Raising a lower bound with T1 and T2 operators, a few at a time: two C–N π bonds and two lone pairs of the cyanate ion

The cyanate ion (CNO⁻, SMILES N#C[O-]). It lies along z. Bond lengths in Å: N–C 1.17. We keep 8 electrons in 6 atom-centred combinations of RHF/6-31G* orbitals, and freeze the other 14. They are 1 = sp(N), 2 = px(O), 3 = px(N), 4 = px(C), 5 = py(N), 6 = py(C).

Let a_p and b_p remove an up and a down electron from orbital p, and E_pq = a_p†a_q + b_p†b_q. Then H = Σ h_pq E_pq + ½ Σ (pq|rs) (E_pq E_rs − δ_qr E_ps) is defined by these rounded integrals, with h_pq = h_qp and (pq|rs) = (qp|rs) = (rs|pq). Any others are set to zero. That can drop small repulsion integrals, apart from their mean field, which we add to h. With that and the rounding, this H is only a model of the active space. Energies are in millihartree.
h11 = −3409, h22 = −2355, h33 = −3301, h44 = −2727, h55 = −3300, h66 = −2648, h23 = −6, h24 = −123, h34 = −144, h56 = −169
(11|11) = 737, (11|22) = 194, (11|33) = 634, (11|44) = 321, (11|55) = 624, (11|66) = 315, (22|22) = 790, (22|33) = 220, (22|44) = 374, (22|55) = 236, (22|66) = 395, (33|33) = 714, (33|44) = 383, (33|55) = 632, (33|66) = 366, (44|44) = 650, (44|55) = 371, (44|66) = 565, (55|55) = 694, (55|66) = 377, (66|66) = 615
(13|13) = 90, (14|14) = 5, (15|15) = 88, (16|16) = 4, (23|23) = 2, (24|24) = 6, (25|25) = 2, (26|26) = 4, (34|34) = 8, (35|35) = 36, (46|46) = 32, (56|56) = 10
(11|23) = 13, (11|24) = −11, (11|34) = −19, (11|56) = −9, (22|23) = 14, (22|24) = −4, (22|34) = −15, (22|56) = −37, (33|23) = 13, (33|24) = −13, (33|34) = −9, (44|23) = −3, (44|24) = −5, (44|34) = −9, (44|56) = −3, (55|23) = 12, (55|24) = −12, (55|34) = −9, (66|24) = −7, (66|34) = −8, (66|56) = −4
(12|13) = 4, (13|14) = −11, (15|16) = −9, (23|24) = −2, (23|34) = −2, (23|56) = −2, (24|34) = −2, (25|26) = −2, (26|46) = −2, (34|56) = 5, (35|46) = 5

E₀ is the lowest energy of this finite-basis H for 8 electrons with total spin 0. ⟨H⟩ is linear in the moments γ_pq = ⟨E_pq⟩ and Γ(pq|rs) = ⟨E_pq E_rs⟩ − δ_qr γ_ps, the spin-free one- and two-electron reduced density matrices (RDMs). As H is real, we can take the state to be real, with γ_pq = γ_qp and Γ(pq|rs) = Γ(rs|pq) = Γ(qp|sr). Minimizing ⟨H⟩ over all values of the moments that meet a chosen set of necessary conditions is a semidefinite program, and gives a lower bound (the variational 2-RDM method, or bootstrap).

Our operators are the excitations E_pq, the triplet excitations M_pq = √6 b_p†a_q, the singlet pairs S_pq = b_q a_p + b_p a_q, the triplet pairs T_pq = √6 a_q a_p, the hole pairs S† and T†, and c_p = √2 a_p and c†. The square roots only clear fractions. Averaging a state over all directions of its spin leaves γ and Γ unchanged, so we always do so, for trial states too. Then γ and Γ determine the averages of our operators' products, through ⟨a_p†a_q⟩ = γ_pq/2, ⟨a_p†b_r†b_s a_q⟩ = [2Γ(pq|rs) + Γ(ps|rq)]/6 and ⟨a_p†a_r†a_s a_q⟩ = [Γ(pq|rs) − Γ(ps|rq)]/6, and the same with a and b exchanged.

The N-representability conditions that we impose are:
- Sum rules, two for the number of electrons and one for the total spin: Σ γ_pp = 8, Σ_r Γ(pq|rr) = 7γ_pq and Σ_r Γ(pr|rq) = −2γ_pq.
- The square O†O has ⟨O†O⟩ ≥ 0 for every real combination O of the operators in a chosen basis, so that their moment matrix ⟨A†B⟩ is positive semidefinite. It has a block for each type of operator, and the constant 1 counts as type E. Complete blocks give the P (S, T), Q (S†, T†) and G (E, M) conditions.

For a cubic operator O, the three-body terms cancel in the anticommutator {O†, O} = O†O + OO†, which we take as its square. So ⟨{O†, O}⟩ ≥ 0 is one more condition on the same moments (Erdahl). Cubic operators in the basis get blocks of their own, with entries ⟨{A†, B}⟩. The blocks Ec and Ma hold the products E_pq c_r (spin 1/2) and M_pq a_r (spin 3/2), and if complete they give the T2 condition. Sc and Ta hold S_pq c_r (spin 1/2) and T_pq a_r (spin 3/2), and give T1. Not all are independent, as S_pq c_r + S_qr c_p + S_rp c_q = 0.

This H is small enough to diagonalize, so we do that first. To make a trial state, we take the main kets of the exact lowest state, and optimize and round their amplitudes. This trial state, which we don't normalize, gives an upper bound. In its kets, pq creates the singlet pair a_p†b_q† + a_q†b_p†, and pp creates a_p†b_p†.
ψ = 200|11 22 34 55⟩ + 190|11 22 33 56⟩ + 171|11 22 34 56⟩ + 158|11 22 33 55⟩ + 144|11 22 44 55⟩ + 139|11 22 33 66⟩ + 94|11 24 33 56⟩ − 93|11 23 44 55⟩ + 85|11 22 34 66⟩ + 83|11 22 44 56⟩ − 77|11 23 44 56⟩ + 77|11 24 33 55⟩ + 65|11 24 33 66⟩ − 36|11 23 44 66⟩ + 31|11 22 44 66⟩ + 26|11 33 44 56⟩ + 22|11 33 44 55⟩ + 17|11 33 44 66⟩ − 13|22 33 44 55⟩ + 11|11 22 35 46⟩ − 11|22 33 55 66⟩ − 8|22 33 44 56⟩ − 7|11 22 33 44⟩ − 7|11 22 55 66⟩ − 7|22 34 55 66⟩ − 5|24 33 55 66⟩ − 4|11 26 35 44⟩ − 3|11 24 55 66⟩ − 3|22 33 44 66⟩ + 3|23 44 55 66⟩ + 2|11 25 33 46⟩ − 2|22 44 55 66⟩
Its energy is U ≈ −13401.757, and its correlation energy, counted from the determinant of its most occupied natural orbitals, is 59. The orbitals hold 2.00, 1.78, 1.30, 0.92, 1.24 and 0.76 electrons. By the gap we mean U minus the lower bound, and by a gain or loss a rise or fall of the lower bound. We also use E₀ to judge our progress and decide when to stop.

We start with every linear and quadratic operator in the basis. The bound is then −13404.264.

At each step we look for single operators or small groups that would rule out the current minimizer, and shortlist them, mainly by cheap estimates that use ψ. We try each candidate by solving again, and keep the one that raises the bound most per operator. Those that we show or work through are picked afterwards: the winner, and a sample that favours large gains and violations. Choices are made before rounding, and ties or very near ties are broken arbitrarily. Gains, losses and computed bounds follow from the rounded gaps, so a very small gain or loss shows as zero. Moments, matrix entries, weights and other diagnostics are each rounded from unrounded values, so they can disagree in the last digits, or show as zero when small. Numbers are computed in floating point unless they are called proved. Proved bounds are rounded outwards, and the windows between them come from the printed numbers, as do percentages. By the minimizer we mean the optimal moments, taken near their analytic centre if they aren't unique.

The dual solution is a certificate: it writes ⟨H⟩ as the bound plus nonnegative terms, such as weighted squares. A term's slack is its value in ψ, so the slacks add up to the gap and show where the bound, or ψ, falls short. In a tight certificate, an operator's square can therefore have a large weight only if the operator nearly annihilates ψ. A certificate's split into squares isn't unique, so squares that we quote in different places can come from different splits.

Step 1. The gap is 2.507. We try 8 candidates, and show 3.
Terms with most slack, taking at most one from each block: the square of E66 + 0.89 E44 + 0.7 E22 − 2.26 + … with weight 175 has 1.0.
Gains from some candidates: M11a4 → 0.000; M23a4 and M43a4 → 0.105; M35a6 → 0.007.
A larger group can help where its members can't. So when progress is slow, we may also add many of a block's operators at once, and repeatedly drop those that the certificate needs least. Of the groups along the way that are small enough for one step (never over 14) and keep over 15% of the gain that the pruning starts with, we take the one that gains most per operator. Blocks that are hardly violated or lack fewer than four operators are left out. A dash means that the operators added gain too little to be worth pruning, or that pruning left no such group. In blocks Ec, Ma and Sc the pruning starts from only 64 of the missing operators.
block | lowest eigenvalue if complete | missing operators | gain from all | group left by pruning | its gain | per operator
Ec | −0.020 | 216 | 2.200 | – | – | –
Ma | −0.015 | 90 | 1.252 | M23a6, M24a5, M24a6, M32a5, M32a6, M34a5, M34a6, M42a5, M42a6, M43a5, M43a6, M44a6 | 0.726 | 0.061
Sc | −0.019 | 90 | 0.770 | S11c2, S11c4, S22c3, S24c3, S33c2, S33c4, S44c3, S45c6, S55c2, S55c3, S55c4, S56c2, S66c3, S66c4 | 0.436 | 0.031
We keep M23a6, M24a5, M24a6, M32a5, M32a6, M34a5, M34a6, M42a5, M42a6, M43a5, M43a6 and M44a6.

Step 2. The gap is 1.781. We try 24 candidates, and show 4.
Slack in each block or other part of the certificate, leaving out any that rounds to zero: E 1.18, M 0.09, S 0.07, S† 0.21, T† 0.09, Ma 0.14.
Terms with most slack: the square of E66 + 0.93 E44 + 0.68 E22 − 2.25 + … with weight 166 has 0.88.
Gains from some candidates: M23a5 → 0.018; M55a6 → 0.052; M55a6 and M65a6 → 0.081; M65a6 → 0.023.
We again add many operators at once and prune them. In blocks Ec, Ma and Sc the pruning starts from only 64 of the missing operators.
block | lowest eigenvalue if complete | missing operators | gain from all | group left by pruning | its gain | per operator
Ec | −0.0083 | 216 | 1.474 | – | – | –
Ma | −0.0072 | 78 | 0.526 | M22a5, M55a6 | 0.095 | 0.048
Sc | −0.0079 | 90 | 0.191 | – | – | –
We keep M55a6, which takes two electrons from py(N) and py(C) and puts one into py(N).

If a square averages to −v at the minimizer, forcing it up to zero should raise the bound by about kv²/2, where k is its stiffness. A new operator often gains more than that, since it allows other squares too. One extra solve gives the stiffness of every square: 1/k = gᵀ(∇²Φ)⁻¹g, where g is the gradient of that average with respect to the independent moments, and Φ = −μ Σ log det is the interior-point solver's barrier, summed over the blocks and scalar inequalities, at the central path's point with μ = gap/200.

Step 3. The gap is 1.729. We try 22 candidates, and show 10.
The minimizer has Γ(55|56) = 0.5981 (0.6007 in ψ; coefficient 0 in ⟨H⟩) and Γ(55|66) = 0.565 (0.561 in ψ). For A = M65a6, B = M55a6, C = M34a5 and D = M43a6,
⟨{A†, A}⟩ = 3γ66 − Γ(55|66) − 2Γ(56|65) − 3Γ(66|66) = 0.0019
⟨{A†, B}⟩ = 3γ56 − 3Γ(55|56) − 3Γ(56|66) = 0.0031, ⟨{B†, B}⟩ = 3γ55 − 3Γ(55|55) − Γ(55|66) − 2Γ(56|65) = 0.0054
⟨{A†, C}⟩ = Γ(34|66) + 2Γ(36|64) = −0.021, ⟨{B†, C}⟩ = Γ(34|65) + 2Γ(35|64) = 0.057, ⟨{C†, C}⟩ = 3γ33 − 2Γ(33|44) − 2Γ(33|55) − Γ(34|43) − Γ(35|53) + Γ(44|55) − Γ(45|54) = 1.47
⟨{A†, D}⟩ = −Γ(34|65) − 2Γ(35|64) = −0.057, ⟨{B†, D}⟩ = −Γ(34|55) − 2Γ(35|54) = −0.023, ⟨{C†, D}⟩ = 0, ⟨{D†, D}⟩ = 3γ44 − 2Γ(33|44) + Γ(33|66) − Γ(34|43) − Γ(36|63) − 2Γ(44|66) − Γ(46|64) = 1.47
So O = A − 0.6B + 0.04C + 0.03D has ⟨{O†, O}⟩ = −0.0032, against 0.0028 in ψ.
Adding M65a6 would give the enlarged matrix the lowest eigenvalue −0.0048, whose eigenvector's square has stiffness 3400, which suggests a gain of 0.039. It gains 0.029.
Other candidates:
add | lowest eigenvector of the enlarged matrix | eigenvalue −v | eigenvector's square in ψ | k | kv²/2 | gain
M11a2 | M11a2 | −0.00017 | 0 | 200000 | 0.003 | 0.005
M22a5 | 0.6 M22a5 + 0.5 M24a5 + 0.4 M32a6 − 0.2 M32a5 + … | −0.0019 | 0.0023 | 15000 | 0.027 | 0.043
M22a6 | 0.7 M22a6 + 0.4 M42a6 + 0.3 M24a6 + 0.3 M32a5 + … | −0.0019 | 0.0014 | 11000 | 0.020 | 0.037
M33a5 | 0.4 M24a5 − 0.4 M33a5 − 0.4 M23a6 − 0.3 M34a5 + … | −0.0021 | 0.00072 | 9400 | 0.021 | 0.032
M33a6 | 0.6 M33a6 + 0.5 M55a6 − 0.4 M34a5 + 0.3 M44a6 + … | −0.0011 | 0.0010 | 43000 | 0.026 | 0.038
M44a5 | 0.4 M32a6 + 0.4 M55a6 − 0.4 M32a5 − 0.3 M44a5 + … | −0.0013 | 0.0019 | 41000 | 0.035 | 0.039
M52a3 | 0.5 M32a6 + 0.5 M23a6 − 0.4 M24a5 + 0.02 M52a3 + … | −0.00049 | 0.0015 | 67000 | 0.008 | 0.018
M52a4 | 0.5 M32a6 + 0.4 M23a6 − 0.4 M24a5 + 0.03 M52a4 + … | −0.00052 | 0.0015 | 64000 | 0.009 | 0.020
M53a4 | 0.5 M32a6 + 0.4 M23a6 − 0.4 M24a5 − 0.04 M53a4 + … | −0.00030 | 0.0015 | 98000 | 0.004 | 0.011
We keep M22a5, which takes two electrons from px(O) and py(N) and puts one into px(O).

Step 4. The gap is 1.686. We try 19 candidates, and show 9.
The minimizer has Γ(55|66) = 0.565 (0.561 in ψ) and Γ(56|66) = 0.3273 (0.3289 in ψ; coefficient −8 in ⟨H⟩). For A = M65a6, B = M55a6, C = M34a5 and D = M43a6,
⟨{A†, A}⟩ = 3γ66 − Γ(55|66) − 2Γ(56|65) − 3Γ(66|66) = 0.0025
⟨{A†, B}⟩ = 3γ56 − 3Γ(55|56) − 3Γ(56|66) = 0.0024, ⟨{B†, B}⟩ = 3γ55 − 3Γ(55|55) − Γ(55|66) − 2Γ(56|65) = 0.0055
⟨{A†, C}⟩ = Γ(34|66) + 2Γ(36|64) = −0.023, ⟨{B†, C}⟩ = Γ(34|65) + 2Γ(35|64) = 0.057, ⟨{C†, C}⟩ = 3γ33 − 2Γ(33|44) − 2Γ(33|55) − Γ(34|43) − Γ(35|53) + Γ(44|55) − Γ(45|54) = 1.46
⟨{A†, D}⟩ = −Γ(34|65) − 2Γ(35|64) = −0.057, ⟨{B†, D}⟩ = −Γ(34|55) − 2Γ(35|54) = −0.024, ⟨{C†, D}⟩ = 0, ⟨{D†, D}⟩ = 3γ44 − 2Γ(33|44) + Γ(33|66) − Γ(34|43) − Γ(36|63) − 2Γ(44|66) − Γ(46|64) = 1.46
So O = A − 0.6B + 0.04C + 0.03D has ⟨{O†, O}⟩ = −0.0019, against 0.0028 in ψ.
Adding M65a6 would give eigenvalue −0.0040 and stiffness 4700, so we expect 0.038. It gains 0.028.
Other candidates:
add | eigenvector | −v | in ψ | k | kv²/2 | gain
M11a5 | 0.6 M11a5 − 0.5 M34a5 + 0.3 M42a6 − 0.3 M44a6 + … | −0.00048 | 0.00044 | 72000 | 0.008 | 0.010
M23a5 | 0.5 M23a5 + 0.4 M23a6 + 0.4 M44a6 + 0.3 M42a6 + … | −0.0017 | 0.0017 | 13000 | 0.019 | 0.021
M33a5 | 0.5 M24a5 − 0.4 M33a5 − 0.3 M34a5 − 0.3 M23a6 + … | −0.0024 | 0.00056 | 14000 | 0.040 | 0.058
M44a5 | 0.4 M44a5 + 0.4 M24a5 − 0.3 M23a6 + 0.3 M32a5 + … | −0.0015 | 0.0010 | 52000 | 0.059 | 0.063
M52a3 | 0.6 M32a6 + 0.5 M23a6 − 0.3 M32a5 + 0.018 M52a3 + … | −0.00043 | 0.0018 | 74000 | 0.007 | 0.015
M53a4 | 0.6 M32a6 + 0.4 M22a5 + 0.4 M23a6 − 0.03 M53a4 + … | −0.00027 | 0.0020 | 99000 | 0.004 | 0.009
M62a3 | 0.6 M32a6 + 0.5 M23a6 − 0.3 M32a5 − 0.014 M62a3 + … | −0.00034 | 0.0017 | 90000 | 0.005 | 0.012
M63a4 | 0.6 M32a6 + 0.4 M23a6 + 0.3 M42a6 + 0.022 M63a4 + … | −0.00017 | 0.0019 | 140000 | 0.002 | 0.006
We keep M44a5, which takes two electrons from px(C) and py(N) and puts one into px(C).

Step 5. The gap is 1.623. We try 27 candidates, and show 7.
The minimizer has Γ(33|66) = 1.095 (1.087 in ψ). For A = M35a6 and B = M53a6,
⟨{A†, A}⟩ = 3γ33 − 2Γ(33|55) − 2Γ(33|66) − Γ(35|53) − Γ(36|63) + Γ(55|66) − Γ(56|65) = −0.0008
⟨{A†, B}⟩ = −3Γ(35|35) = 0.031, ⟨{B†, B}⟩ = 3γ55 − 2Γ(33|55) + Γ(33|66) − Γ(35|53) − Γ(36|63) − 2Γ(55|66) − Γ(56|65) = 1.40
So O = A − 0.02B has ⟨{O†, O}⟩ = −0.0015, against 0.0017 in ψ.
Adding M35a6 and M53a6 would give eigenvalue −0.0015 and stiffness 6100, so we expect 0.007. They gain 0.007, and separately they gain 0.002 and 0.000.
Other candidates:
add | eigenvector | −v | in ψ | k | kv²/2 | gain
M11a4 | M11a4 | −0.00011 | 0 | 65000 | <0.001 | 0.001
M22a6 | 0.7 M22a6 − 0.5 M55a6 + 0.3 M42a6 + 0.3 M24a6 + … | −0.0010 | 0.00062 | 22000 | 0.011 | 0.029
M33a5 | 0.6 M33a5 + 0.4 M34a5 + 0.4 M44a5 − 0.3 M55a6 + … | −0.0013 | 0.00028 | 19000 | 0.016 | 0.034
M35a6, M45a6, M64a6 | M35a6 − 0.2 M45a6 + 0.021 M64a6 | −0.0018 | 0.0023 | 5900 | 0.010 | 0.010
M63a4 | 0.6 M32a6 + 0.4 M23a6 − 0.3 M32a5 + 0.023 M63a4 + … | −0.00020 | 0.0014 | 130000 | 0.003 | 0.008
M65a6 | 0.9 M65a6 + 0.3 M34a5 − 0.3 M55a6 + 0.2 M43a5 + … | −0.0021 | 0.00025 | 5100 | 0.011 | 0.033
We keep M33a5, which takes two electrons from px(N) and py(N) and puts one into px(N). To see why M44a5 and M33a5 go together, note that M44a5|11 22 34 55⟩ = −M33a5|11 22 34 55⟩. So this ket of ψ is annihilated by M44a5 + M33a5. Its square averages to 0.65 in ψ, against 1.7 for M44a5 alone. The new certificate has M33a5 in the square of M34a5 + 0.85 M33a5 + 0.6 M44a6 + 0.52 M44a5 + …, with weight 18.

Step 6. The gap is 1.589. We try 26 candidates, and show 7.
The minimizer has Γ(33|66) = 1.095 (1.087 in ψ). For A = M35a6, B = M53a6 and C = M53a5,
⟨{A†, A}⟩ = 3γ33 − 2Γ(33|55) − 2Γ(33|66) − Γ(35|53) − Γ(36|63) + Γ(55|66) − Γ(56|65) = −0.0009
⟨{A†, B}⟩ = −3Γ(35|35) = 0.035, ⟨{B†, B}⟩ = 3γ55 − 2Γ(33|55) + Γ(33|66) − Γ(35|53) − Γ(36|63) − 2Γ(55|66) − Γ(56|65) = 1.40
⟨{A†, C}⟩ = 3Γ(35|36) = 0.02, ⟨{B†, C}⟩ = Γ(33|56) − Γ(35|63) − 3Γ(55|56) = 0.04, ⟨{C†, C}⟩ = 3γ55 − Γ(33|55) − 2Γ(35|53) − 3Γ(55|55) = 1.75
So O = A − 0.02B − 0.01C has ⟨{O†, O}⟩ = −0.0019, against 0.0016 in ψ.
Adding M35a6, M53a5 and M53a6 would give eigenvalue −0.0020 and stiffness 8800, so we expect 0.018. They gain 0.017, and separately they gain 0.002, 0.000 and 0.000.
Other candidates:
add | eigenvector | −v | in ψ | k | kv²/2 | gain
M22a6 | 0.7 M22a6 − 0.5 M55a6 + 0.3 M42a6 + 0.3 M24a6 + … | −0.0010 | 0.00065 | 30000 | 0.015 | 0.035
M33a6 | 0.8 M55a6 + 0.4 M33a6 + 0.2 M44a6 − 0.2 M34a5 + … | −0.00040 | 0.00030 | 170000 | 0.014 | 0.030
M52a3, M53a4 | 0.6 M53a4 + 0.5 M23a6 − 0.3 M24a5 + 0.3 M52a3 + … | −0.0031 | 0.0025 | 3600 | 0.017 | 0.065
M52a3, M53a4, M62a4 | 0.5 M53a4 + 0.4 M23a6 + 0.4 M52a3 − 0.3 M43a6 + … | −0.0037 | 0.0025 | 2500 | 0.017 | 0.069
M53a4 | 0.6 M32a6 + 0.4 M42a6 + 0.4 M23a6 − 0.04 M53a4 + … | −0.00041 | 0.0015 | 84000 | 0.007 | 0.017
M65a6 | 0.9 M65a6 + 0.2 M33a5 + 0.2 M34a5 − 0.2 M23a6 + … | −0.00033 | 0.00021 | 10000 | 0.001 | 0.002
We keep M22a6, which takes two electrons from px(O) and py(C) and puts one into px(O). Note that (M22a6)†|11 23 44 55⟩ = (M24a6)†|11 22 34 55⟩. These kets have amplitudes −93 and 200 in ψ, so they cancel in the adjoint of M22a6 + 0.47 M24a6. Its square averages to 0.33 in ψ, against 0.64 for M22a6 alone. The new certificate has M22a6 in the square of M22a5 + 0.95 M55a6 − 0.88 M22a6 − 0.48 M24a6 + …, with weight 22.

Step 7. The gap is 1.554. We try 24 candidates, and show 6.
The minimizer has Γ(33|66) = 1.095 (1.087 in ψ). For A = M35a6 and B = M64a5,
⟨{A†, A}⟩ = 3γ33 − 2Γ(33|55) − 2Γ(33|66) − Γ(35|53) − Γ(36|63) + Γ(55|66) − Γ(56|65) = 0.00014
⟨{A†, B}⟩ = 3Γ(36|46) = −0.0201, ⟨{B†, B}⟩ = 3γ66 + Γ(44|55) − 2Γ(44|66) − Γ(45|54) − Γ(46|64) − 2Γ(55|66) − Γ(56|65) = 1.53
So O = A + 0.01B has ⟨{O†, O}⟩ = −0.00011, against 0.0022 in ψ.
Adding M35a6 and M64a5 would give eigenvalue −0.00012 and stiffness 6900, so we expect less than 0.001. They gain 0.000.
Other candidates:
add | eigenvector | −v | in ψ | k | kv²/2 | gain
M52a3, M53a4 | 0.6 M53a4 + 0.5 M23a6 − 0.3 M43a6 + 0.3 M52a3 + … | −0.0034 | 0.0023 | 3500 | 0.020 | 0.061
M52a3, M62a4 | 0.4 M22a6 − 0.4 M22a5 − 0.3 M52a3 − 0.3 M62a4 + … | −0.0037 | 0.0028 | 2000 | 0.014 | 0.050
M52a4 | 0.5 M32a6 + 0.5 M42a6 + 0.4 M23a6 + 0.04 M52a4 + … | −0.00076 | 0.0013 | 55000 | 0.016 | 0.033
M62a4 | 0.5 M32a6 + 0.4 M42a6 + 0.4 M23a6 − 0.023 M62a4 + … | −0.00071 | 0.0012 | 62000 | 0.016 | 0.032
M65a6 | 0.7 M65a6 + 0.4 M24a5 − 0.3 M55a6 + 0.3 M42a5 + … | −0.00012 | 0.00020 | 74000 | 0.001 | 0.002
We keep M52a4, which takes two electrons from px(O) and px(C) and puts one into py(N).

Step 8. The gap is 1.521. We try 24 candidates, and show 6.
The minimizer has Γ(33|66) = 1.095 (1.087 in ψ). For A = M35a6 and B = M53a6,
⟨{A†, A}⟩ = 3γ33 − 2Γ(33|55) − 2Γ(33|66) − Γ(35|53) − Γ(36|63) + Γ(55|66) − Γ(56|65) = −0.0012
⟨{A†, B}⟩ = −3Γ(35|35) = 0.030, ⟨{B†, B}⟩ = 3γ55 − 2Γ(33|55) + Γ(33|66) − Γ(35|53) − Γ(36|63) − 2Γ(55|66) − Γ(56|65) = 1.40
So O = A − 0.02B has ⟨{O†, O}⟩ = −0.0018, against 0.0017 in ψ.
Adding M35a6 and M53a6 would give eigenvalue −0.0018 and stiffness 12000, so we expect 0.019. They gain 0.011, and separately they gain 0.003 and 0.000.
Other candidates:
add | eigenvector | −v | in ψ | k | kv²/2 | gain
M23a5 | 0.5 M34a5 − 0.4 M32a5 − 0.4 M42a6 − 0.2 M23a5 + … | −0.00020 | 0.00068 | 140000 | 0.003 | 0.009
M52a3 | 0.4 M22a6 − 0.4 M34a5 − 0.4 M44a6 − 0.09 M52a3 + … | −0.00056 | 0.0013 | 15000 | 0.002 | 0.012
M52a3, M53a4 | 0.6 M53a4 + 0.4 M23a6 − 0.3 M43a6 + 0.3 M52a3 + … | −0.0033 | 0.0023 | 3200 | 0.017 | 0.035
M52a3, M63a4 | 0.4 M23a6 + 0.4 M52a3 + 0.3 M44a6 − 0.3 M63a4 + … | −0.0031 | 0.0025 | 2400 | 0.012 | 0.026
M65a6 | 0.7 M65a6 + 0.4 M24a5 − 0.3 M55a6 + 0.3 M42a5 + … | −0.00019 | 0.00019 | 73000 | 0.001 | 0.005
We keep M52a3 and M53a4. Note that M53a4|11 24 33 56⟩ = −M52a3|11 22 33 56⟩ and M53a4|11 25 33 46⟩ = M52a3|11 22 33 56⟩. In ψ, |11 24 33 56⟩, |11 25 33 46⟩ and |11 22 33 56⟩ have amplitudes 94, 2 and 190, so they cancel in M53a4 + 0.48 M52a3. Its square averages to 0.011 in ψ, against 0.28 for M53a4 alone. The new certificate has M52a3 in the square of M22a5 + 0.92 M55a6 + 0.55 M24a5 − 0.31 M53a4 − 0.16 M52a3 + …, with weight 40.

Step 9. The gap is 1.486. We try 19 candidates, and show 10.
(a) The minimizer has Γ(33|66) = 1.095 (1.087 in ψ) and Γ(44|55) = 1.231 (1.225 in ψ). For A = M53a4, B = M63a4, C = M52a3 and D = M62a3,
⟨{A†, A}⟩ = 3γ55 + Γ(33|44) − 2Γ(33|55) − Γ(34|43) − Γ(35|53) − 2Γ(44|55) − Γ(45|54) = 0.27863
⟨{A†, B}⟩ = 3γ56 − 2Γ(33|56) − Γ(35|63) − 2Γ(44|56) − Γ(45|64) = −0.31703, ⟨{B†, B}⟩ = 3γ66 + Γ(33|44) − 2Γ(33|66) − Γ(34|43) − Γ(36|63) − 2Γ(44|66) − Γ(46|64) = 0.39394
⟨{A†, C}⟩ = Γ(23|34) − Γ(24|33) + 2Γ(24|55) + Γ(25|54) = −0.61519, ⟨{B†, C}⟩ = 2Γ(24|65) + Γ(25|64) = 0.70378, ⟨{C†, C}⟩ = 3γ55 + Γ(22|33) − 2Γ(22|55) − Γ(23|32) − Γ(25|52) − 2Γ(33|55) − Γ(35|53) = 1.3887
⟨{A†, D}⟩ = 2Γ(24|56) + Γ(26|54) = 0.67773, ⟨{B†, D}⟩ = Γ(23|34) − Γ(24|33) + 2Γ(24|66) + Γ(26|64) = −0.84173, ⟨{C†, D}⟩ = 3γ56 − 2Γ(22|56) − Γ(25|62) − 2Γ(33|56) − Γ(35|63) = −1.5413, ⟨{D†, D}⟩ = 3γ66 + Γ(22|33) − 2Γ(22|66) − Γ(23|32) − Γ(26|62) − 2Γ(33|66) − Γ(36|63) = 1.8385
So O = A + 0.84B + 0.5C + 0.44D has ⟨{O†, O}⟩ = −0.00090, against 0.0043 in ψ.
Adding M62a3 and M63a4 would give eigenvalue −0.0022 and stiffness 8800, so we expect 0.021. They gain 0.052, and separately they gain 0.010 and 0.018.
(b) For A = S66c5, B = S55c6 and C = S11c6,
⟨{A†, A}⟩ = 8 − 4γ55 − 8γ66 + 4Γ(55|66) + 4Γ(66|66) = 0.0055
⟨{A†, B}⟩ = 4γ56 − 4Γ(55|56) − 4Γ(56|66) = 0, ⟨{B†, B}⟩ = 8 − 8γ55 − 4γ66 + 4Γ(55|55) + 4Γ(55|66) = 0.0051
⟨{A†, C}⟩ = −4Γ(15|16) = −0.120, ⟨{B†, C}⟩ = 4Γ(15|15) = −0.070, ⟨{C†, C}⟩ = 8 − 8γ11 − 4γ66 + 4Γ(11|11) + 4Γ(11|66) = 3.05
So O = A + 0.6B + 0.05C has ⟨{O†, O}⟩ = −0.0012, against 0.0030 in ψ.
Adding S11c6, S55c6 and S66c5 would give eigenvalue −0.0010 and stiffness 2800, so we expect 0.001. They gain 0.001.
Gains from other candidates: M11a6 → 0.005; M23a5 → 0.009; M35a6 → 0.003; M35a6 and M54a5 → 0.012; M62a3 → 0.010; M62a3 and M62a4 → 0.037; M62a4 and M63a4 → 0.042; M63a4 → 0.018.
We keep M62a3 and M63a4. Note that M52a3|11 22 34 56⟩ = −M62a3|11 22 34 55⟩. These kets have amplitudes 171 and 200 in ψ, so they cancel in M52a3 + 0.85 M62a3. Its square averages to 0.10 in ψ, against 1.4 for M52a3 alone. The new certificate has M62a3 in the square of M53a4 + 0.77 M63a4 + 0.74 M22a5 + 0.64 M52a3 + 0.47 M62a3 + …, with weight 15, and its cross terms with M62a3 supply −18 of the coefficient −74 of Γ(22|56) in ⟨H⟩.

Step 10. The gap is 1.434. We try 10 candidates, and show 5.
The minimizer has Γ(34|56) = 0.631 (0.641 in ψ; coefficient 10 in ⟨H⟩) and Γ(44|55) = 1.231 (1.225 in ψ). For A = M52a4, B = M52a3, C = M62a4 and D = M62a3,
⟨{A†, A}⟩ = 3γ55 + Γ(22|44) − 2Γ(22|55) − Γ(24|42) − Γ(25|52) − 2Γ(44|55) − Γ(45|54) = 0.61366
⟨{A†, B}⟩ = Γ(22|34) − Γ(23|42) − 2Γ(34|55) − Γ(35|54) = 0.89348, ⟨{B†, B}⟩ = 3γ55 + Γ(22|33) − 2Γ(22|55) − Γ(23|32) − Γ(25|52) − 2Γ(33|55) − Γ(35|53) = 1.3886
⟨{A†, C}⟩ = 3γ56 − 2Γ(22|56) − Γ(25|62) − 2Γ(44|56) − Γ(45|64) = −0.92674, ⟨{B†, C}⟩ = −2Γ(34|65) − Γ(35|64) = −1.41884, ⟨{C†, C}⟩ = 3γ66 + Γ(22|44) − 2Γ(22|66) − Γ(24|42) − Γ(26|62) − 2Γ(44|66) − Γ(46|64) = 1.4792
⟨{A†, D}⟩ = −2Γ(34|56) − Γ(36|54) = −0.92954, ⟨{B†, D}⟩ = 3γ56 − 2Γ(22|56) − Γ(25|62) − 2Γ(33|56) − Γ(35|63) = −1.54147, ⟨{C†, D}⟩ = Γ(22|34) − Γ(23|42) − 2Γ(34|66) − Γ(36|64) = 1.5809, ⟨{D†, D}⟩ = 3γ66 + Γ(22|33) − 2Γ(22|66) − Γ(23|32) − Γ(26|62) − 2Γ(33|66) − Γ(36|63) = 1.8404
So O = A − 0.62B + 0.57C − 0.5D has ⟨{O†, O}⟩ = −0.00072, against 0.0043 in ψ.
Adding M62a4 would give eigenvalue −0.0016 and stiffness 17000, so we expect 0.022. It gains 0.025.
Gains from other candidates: M11a6 → 0.005; M23a5 → 0.014; M33a6 → 0.005; M65a6 → 0.006.
We keep M62a4, which takes two electrons from px(O) and px(C) and puts one into py(C). Note that M52a4|11 22 34 56⟩ = −M62a4|11 22 34 55⟩ and M52a4|11 22 35 46⟩ = M62a4|11 22 34 55⟩. In ψ, |11 22 34 56⟩, |11 22 35 46⟩ and |11 22 34 55⟩ have amplitudes 171, 11 and 200, so they cancel in M52a4 + 0.8 M62a4. Its square averages to 0.075 in ψ, against 0.62 for M52a4 alone. The new certificate has M62a4 in the square of M52a4 − 0.68 M33a5 + 0.6 M62a4 − 0.53 M44a5 + …, with weight 18, and its cross terms with M62a4 supply −43 of the coefficient −74 of Γ(22|56) in ⟨H⟩.

At steps 5 and 8 we also tried adding many operators at once and pruning them, but got no better small group. With 23 operators added, the bound is −13403.166 and the gap is 1.409. We stop here, after trying one more step and undoing it, because its best candidate, M23a5, would gain only 0.012. Adding many operators at once and pruning them gives no better small group.

To judge what completing one block would gain, we can add up kv²/2 over the negative eigenvectors that it would have at the last minimizer:
block | lowest eigenvalue | Σ kv²/2 | gain
Ec | −0.0050 | 1.6 | 1.102
Ma | −0.0019 | 0.10 | 0.154
Sc | −0.0024 | 0.026 | 0.079
Ta | 0.0009 | 0 | 0.000
Completing every cubic block would leave a gap of 0.307.

The sum-of-squares certificate for the conditions that we chose, rounded to rational numbers and verified in exact arithmetic, proves E₀ ≥ −13403.166. These are some of its main squares:
weight | operator | slack
166 | M33 + 0.96 M66 + 0.9 M55 + 0.84 M44 + … | 0.01
79 | M22a5 + 0.4 M44a5 + 0.3 M55a6 + 0.29 M24a5 + … | 0.02
34 | M34a5 + 0.59 M44a6 + 0.54 M33a5 − 0.51 M42a6 + … | 0.03
22 | M32a6 + 0.94 M23a6 − 0.66 M24a5 − 0.6 M32a5 + … | 0.08
17 | M52a4 + 0.59 M62a4 − 0.51 M52a3 − 0.47 M33a5 + … | 0.06
11 | M33a5 − 0.8 M53a4 + 0.7 M22a6 + 0.62 M44a5 + … | 0.02
The sum M55 + M66 is √6 times the spin-lowering operator of py(N) and py(C) together, whose spins largely cancel: its square averages to 0.007 in ψ, against 1.7 for M66 alone.

With the trial state, we have proved −13403.166 ≤ E₀ ≤ −13401.756, a window of 1.410, or 2.4% of ψ's correlation energy. Our earlier diagonalization gave E₀ ≈ −13401.817, so the lower bound is off by 1.349 and the upper by 0.061.